Two coupled potential curves

(a) A particle on the line with two internal states has H = −d²/dx² + [[V₁, C], [C, V₂]] (ħ²/2m = 1), with V₁ = x² + 2x, V₂ = x² + 2 and C = x. Enclose its lowest energy E₀.
(b) As in (a), with V₂ = x² + 4.

Bounds are rounded outwards (lower ones down, upper ones up). Gaps and percentages come from the rounded numbers as printed.

(a) Each channel obeys −d²/dx² ≥ W′ − W² with a W of its own. So with Uᵢ = Vᵢ + Wᵢ′ − Wᵢ², H ≥ E if U₁ > E and (U₁ − E)(U₂ − E) ≥ C² everywhere.

Take W₁ = W₂ = 4x/5 + 4/5, and E = −3/5. Then
  U₁ − E = 9x²/25 + 18x/25 + 19/25 = (9/25)(x + 1)² + 2/5
  U₂ − E = 9x²/25 − 32x/25 + 69/25
  (U₁ − E)(U₂ − E) − C² = 81x⁴/625 − 126x³/625 − 409x²/625 + 634x/625 + 1311/625 = (81/625)(x² − 7x/9 − 10/3)² + (82/625)(x + 107/82)² + 22253/51250
so E₀ ≥ −3/5 = −0.6.

Take W₁ = 7x/8 + 1 and W₂ = x/2 + 1/2, and E = −7/16. Then
  U₁ − E = 15x²/64 + x/4 + 5/16 = (15/64)(x + 8/15)² + 59/240
  U₂ − E = 3x²/4 − x/2 + 43/16
  (U₁ − E)(U₂ − E) − C² = 45x⁴/256 + 9x³/128 − 267x²/1024 + 33x/64 + 215/256 = (45/256)(x² + x/5 − 4/3)² + (169/960)(x + 45/26)² + 383x²/15360
so E₀ ≥ −7/16 > −0.438.

Upper bound. Put exp(−a(x − bᵢ)²/2) in channel i, with overlap exp(−a(b₁ − b₂)²/4). For a = 1, b₁ = −6/5 and b₂ = −7/5, the channels' energies are 1/2 + 1/2 − 24/25 = 1/25 and 1/2 + 1/2 + 99/25 = 124/25, and their coupling is −13e^(−1/100)/10. So E₀ ≤ 5/2 − √((123/50)² + 169e^(−1/50)/100) < −0.276.

So −0.438 ≤ E₀ ≤ −0.276, a gap of 16% of the height above the lower adiabatic curve's minimum (0.984). Numerically (uncertified) E₀ ≈ −0.2822. On the same scale the lower bounds −0.600 and −0.438 miss it by 32% and 16%, and the upper by 0.63%.

(b) Take W₁ = W₂ = 4x/5 + 9/10, and E = −2/5. Then
  U₁ − E = 9x²/25 + 14x/25 + 39/100 = (9/25)(x + 7/9)² + 31/180
  U₂ − E = 9x²/25 − 36x/25 + 439/100
  (U₁ − E)(U₂ − E) − C² = 81x⁴/625 − 198x³/625 − 107x²/1250 + 2371x/1250 + 17121/10000 = (81/625)(x² − 11x/9 − 8/3)² + (103/250)(x + 263/206)² + 4901/41200
so E₀ ≥ −2/5 = −0.4.

For a = 1, b₁ = −6/5 and b₂ = −8/5, the channels' energies are 1/2 + 1/2 − 24/25 = 1/25 and 1/2 + 1/2 + 164/25 = 189/25, and their coupling is −7e^(−1/25)/5. So E₀ ≤ 19/5 − √((94/25)² + 49e^(−2/25)/25) < −0.193.

So −0.400 ≤ E₀ ≤ −0.193, a gap of 21% of the height above the lower adiabatic curve's minimum (0.976). Numerically (uncertified) E₀ ≈ −0.2051. On the same scale the lower bound misses it by 20%, and the upper by 1.2%.